Extinction rate of a population with one-way infection, hopping and pair reproduction

Each site of an infinite chain is empty (0) or holds a particle (1). Strings of adjacent sites change as follows:
1 → 0 at rate 1
10 → 11 at rate 0.25
10 → 01 and 01 → 10 at rate 1.5 each
110 → 111 and 011 → 111 at rate 1.5 each
Bound the gap α above the empty state: the supremum of the rates at which the mean particle number decays exponentially from every finite start.

Bounds are rounded outwards (lower ones down, upper ones up). The percentage width comes from the printed bounds.

Let [w] count the occurrences of a pattern w, with * for any site, and let a prime denote the expected rate of change. Empty sites can be eliminated, as in [10] = [1] − [11]. Then
[1]′ = −0.75[1] + 2.75[11] − 3[111]
[11]′ = 0.25[1] − 2.25[11] + 3.25[1*1] − 3.25[111] + 1.5[1*11] + 1.5[11*1] − 3[1111]
[111]′ = 3.25[11] + 0.25[1*1] − 9.5[111] + 3.25[1*11] + 3[11*1] − 3.25[1111] + 3[11*11] − 3[11111]

Lower bounds. These equations need not close. It is enough to find a combination F, at least a multiple of the particle number, with F′ ≤ −γF in every finite configuration; then α ≥ γ.
- F = [1] has F′ = −0.75[1] + 2.75[11] − 3[111]. On the configurations 1, 11, 101, 111, 1001, 1011, 1101, 1111, −F′/F is 0.75, −0.63, 0.75, −0.08, 0.75, −0.17, −0.17, 0.19. In general −F′ + 0.63F = 0.005[1] + 1.375[010] + 1.625[111] ≥ 0, which does not show decay.
- F = 50[1] + 12[11] − 12[111] = 50[1] + 12[011] has F′ = −34.5[1] + 71.5[11] + 36[1*1] − 75[111] − 21[1*11] − 18[11*1] + 3[1111] − 36[11*11] + 36[11111]. On the configurations 1, 11, 101, 111, 1001, 1011, 1101, 1111, −F′/F is 0.69, −0.02, 0.33, −0.003, 0.69, 0.10, 0.09, 0.18. In general −F′ + 0.03F = 0.86[11] + 2.64[111] + 21[0010] + 15[0100] + 3[1101] + 36[1111] + 36[11011] ≥ 0, which does not show decay.

Upper bounds. Ending the process once its particles span more than 3 sites only speeds the decay. The shapes 1, 11, 101, 111 then have the generator G = [[−1.25,0.25,0,0], [2,−8.25,3,3.25], [2,3,−8.5,0.25], [0,2,1,−9.25]]. The vector f = (16, 9, 8, 3) has −Gf = (17.75, 8.5, 8.25, 1.75) ≤ 1.11f, so α ≤ 1.11. Widths 2, 4, 6, 9, 12 with f optimized give 1.18, 1.03, 0.872, 0.657, 0.503 (the last in 4 s).

An F with F′ ≥ −γF likewise gives α ≤ γ. Linear programs over the patterns up to each length, verified in integers, give:
length | α ≥ | α ≤ | seconds
1 | fails (≈ −0.63) | 1.00 | 0.2
2 | fails (≈ −0.63) | 0.942 | 0.2
3 | fails (≈ −0.014) | 0.656 | 0.2
4 | 0.129 | 0.522 | 0.3
5 | 0.201 | 0.441 | 0.4
6 | 0.246 | 0.395 | 0.8
8 | 0.292 | 0.348 | 13

So 0.292 ≤ α ≤ 0.348, a width of 16% of the upper bound. Of the lengths tried, 4 is the first to prove exponential extinction.